Closed walks for free fermions on an infinite comb

Each site has one fermion mode, and the number of particles is free. H is the sum of h over all shifts of the site numbers by multiples of 2. Enclose the ground-state energy per cell, e₀, for
  (a) h = (−3c₁†c₂ − c₁†c₃ + h.c.)
  (b) h = (−2c₁†c₂ − c₁†c₃ + h.c.) + c₂†c₂

Bounds, including intermediate ones, are rounded outwards (lower ones down, upper ones up). Percentages come from the rounded numbers as printed.

(a) Let T be the one-particle matrix, with traces per cell. Filling its negative levels gives e₀ = (tr T − S)/2, with S = tr |T|. S is bounded through the traces of powers of T, which are sums over closed walks. Here tr T = 0. Applied to each site's unit vector, T, T² and T³ give the nonzero amplitudes (with × marking repeats)
  site 1: {−3, −1 ×2}, {1 ×2, 3 ×2, 11}, {−33, −21 ×2, −3 ×2, −1 ×2}
  site 2: {−3}, {3 ×2, 9}, {−33, −9 ×2, −3 ×2}
Their squared norms add up to tr T² = 11 + 9 = 20, tr T⁴ = 141 + 99 = 240 and tr T⁶ = 1991 + 1269 = 3260. By Hölder's inequality, √((tr T²)³/tr T⁴) ≤ S ≤ √(n tr T²) for n sites. That is √(20³/240) ≤ S ≤ √(2·20), or 5.7735 ≤ S ≤ 6.3246.

By the rows' sums of absolute values, every level has a size x between 0 and 5. Sum over the levels a polynomial that is nonnegative there, and whose only odd power is x:
  (x − 3)²(5 − x)(x + 11) = −x⁴ + 82x² − 384x + 495, so S ≤ (−240 + 82·20 + 495·2)/384 = 1195/192 ≤ 6.2240
  (x² − 6x + 8)²(x² + 12x + 44) = x⁶ − 48x⁴ + 1200x² − 3456x + 2816, so S ≤ (3260 − 48·240 + 1200·20 + 2816·2)/3456 = 1781/288 ≤ 6.1841
Finally, e₀ = −S/2.

Hence −3.0921 ≤ e₀ ≤ −2.8867, a gap of 7.1% of the upper bound's depth below the spectrum's mean (at 0). A grid of wavevectors gives −3.082 (uncertified).

(b) Here tr T = 1. Applied to each site's unit vector, T, T² and T³ give the nonzero amplitudes
  site 1: {−2, −1 ×2}, {−2, 1 ×2, 2 ×2, 6}, {−14, −11 ×2, −2 ×2, −1 ×2, 2 ×2, 4}
  site 2: {−2, 1}, {−2, 2 ×2, 5}, {−14, −4 ×2, −2 ×2, 2 ×2, 9}
So tr T² = 6 + 5 = 11, tr T⁴ = 50 + 37 = 87 and tr T⁶ = 472 + 325 = 797. By Hölder's inequality, √(11³/87) ≤ S ≤ √(2·11), or 3.9113 ≤ S ≤ 4.6905.

Now x ≤ 4:
  (x − 2)²(4 − x)(x + 8) = −x⁴ + 44x² − 144x + 128, so S ≤ (−87 + 44·11 + 128·2)/144 = 653/144 ≤ 4.5348
  (x² − 5x + 6)²(x² + 10x + 31) = x⁶ − 32x⁴ + 583x² − 1500x + 1116, so S ≤ (797 − 32·87 + 583·11 + 1116·2)/1500 = 3329/750 ≤ 4.4387
  x(2x − 5)²(4 − x)(36x² + 324x + 845) = −144x⁶ + 4504x⁴ − 56325x² + 84500x, so S ≥ (144·797 − 4504·87 + 56325·11)/84500 ≥ 4.0531
Finally, e₀ = (1 − S)/2.

Hence −1.7194 ≤ e₀ ≤ −1.5265, a gap of 9.5% of the upper bound's depth below the spectrum's mean (at 1/2). A grid of wavevectors gives −1.672.